A two-dimensional donor in a lens-shaped cavity

Hard parabolas keep an electron to r + z < 1 and r − z < 2, with H = −½∇² − 1/r, in effective atomic units. Enclose E, the lowest level that is odd in y, in the continuum (y, z) plane.

Bounds are rounded outwards (lower ones down, upper ones up), as are the least and greatest ratios before they are added. Gaps come from the printed numbers.

The cavity runs from z = −1 to 0.5, so the free atom gives E ≥ −2/9. The disc of radius 0.5 about the nucleus fits inside, so a local-energy bound in it gives E ≤ 25.22. The disc of radius 1.5 contains the cavity, so a local-energy bound in it gives E ≥ 1.8475.

With ξ = r + z, η = r − z and ψ = y f(ξ)g(η), r(H − ε)ψ/ψ = α(ξ) + β(η) − 1, where
  αf = −ξf″ − 1.5f′ − ½εξf,
  βg = −ηg″ − 1.5g′ − ½εηg.
For positive f and g that vanish at the wall, min α + min β ≥ 1 proves E ≥ ε, and max α + max β ≤ 1 proves E ≤ ε, since (H − ε)ψ/ψ then has one sign (Barta). Put ξ = t in f and η = 2t in g, with derivatives in t from now on. When a quotient's numerator and denominator are expanded in t^j(1 − t)^(n − j), it is a weighted mean of the ratios of their coefficients.

At ε = 5.1:
  αf = −t f″ − 1.5f′ − 2.55t f, and a finite α needs f″(1) = −(3/2)f′(1),
  f = (1 − t)(6 − t − t²) = 6 − 7t + t³,
  α = (10.5 − 4.8t + 2.55t² + 2.55t³)/(6 − t − t²),
  with ratios 10.5/6 ≈ 1.7500, 26.7/17 ≈ 1.5706, 24.45/15 ≈ 1.6300, 10.8/4 ≈ 2.7000.
  βg = −½t g″ − 0.75g′ − 5.1t g, and a finite β needs g″(1) = −(3/2)g′(1),
  g = (1 − t)(8 + 14t − 2t² − 13t³ + 5t⁴) = 8 + 6t − 16t² − 11t³ + 18t⁴ − 5t⁵,
  β = (−4.5 − 5.3t + 21.85t² − 58.55t³ + 66.3t⁴ − 25.5t⁵)/(8 + 14t − 2t² − 13t³ + 5t⁴),
  with ratios −4.5/8 ≈ −0.5625, −27.8/54 ≈ −0.5148, −44.35/134 ≈ −0.3310, −69.8/145 ≈ −0.4814, −28.95/69 ≈ −0.4196, −5.7/12 ≈ −0.4750.
Since 1.570 − 0.563 > 1, E ≥ 5.1.

At ε = 5.8:
  αf = −t f″ − 1.5f′ − 2.9t f,
  f = (1 − t)(12 − t − 4t² + t³) = 12 − 13t − 3t² + 5t³ − t⁴,
  α = (19.5 − 0.3t − 15.1t² + 11.6t³ − 2.9t⁴)/(12 − t − 4t² + t³),
  with ratios 19.5/12 ≈ 1.625, 77.7/47 ≈ 1.653, 101/65 ≈ 1.554, 58.5/38 ≈ 1.539, 12.8/8 ≈ 1.600.
  βg = −½t g″ − 0.75g′ − 5.8t g,
  g = (1 − t)(7 + 14t − 9t³ − 6t⁴ + 8t⁵ − 2t⁶) = 7 + 7t − 14t² − 9t³ + 3t⁴ + 14t⁵ − 10t⁶ + 2t⁷,
  β = (−5.25 − 10.85t − 4.2t² + 50t³ − 90.3t⁴ + 87.3t⁵ − 46.4t⁶ + 11.6t⁷)/(7 + 14t − 9t³ − 6t⁴ + 8t⁵ − 2t⁶),
  with ratios −5.25/7 ≈ −0.750, −47.6/63 ≈ −0.756, −179.55/231 ≈ −0.777, −317.5/446 ≈ −0.712, −333.05/483 ≈ −0.690, −198.6/293 ≈ −0.678, −65.55/93 ≈ −0.705, −8.1/12 ≈ −0.675.
Since 1.66 − 0.67 < 1, E ≤ 5.8.

Polynomials fitted to flatten α and β do better, and are checked exactly. Numerical solutions guide the fits and each ε. The ranges are taken at ε ≈ E, and gaps are relative to the rise 5.81 above the free level. Degree 2 gave no enclosure.
degree | range of α | range of β | lower | upper | relative gap | seconds
3 | 0.44 | 0.42 | 4.8 | 7.0 | 0.38 | 0.2
4 | 0.027 | 0.45 | 5.10 | 6.09 | 0.17 | 0.1
6 | 1.5e-4 | 0.011 | 5.576 | 5.598 | 0.0038 | 0.1
8 | 4.0e-7 | 1.4e-4 | 5.58687 | 5.58715 | 4.8e-5 | 0.2
11 | 1.0e-10 | 5.9e-8 | 5.58701077 | 5.58701089 | 2.1e-8 | 0.3
α and β approach the separation constants 1.642 and −0.642 (uncertified).

Varying the limit on r + z:
limit on r + z | lower | upper
0.7 | 8.13639 | 8.13640
0.9 | 6.26771 | 6.26772
1 | 5.58701 | 5.58702
1.4 | 3.78034 | 3.78035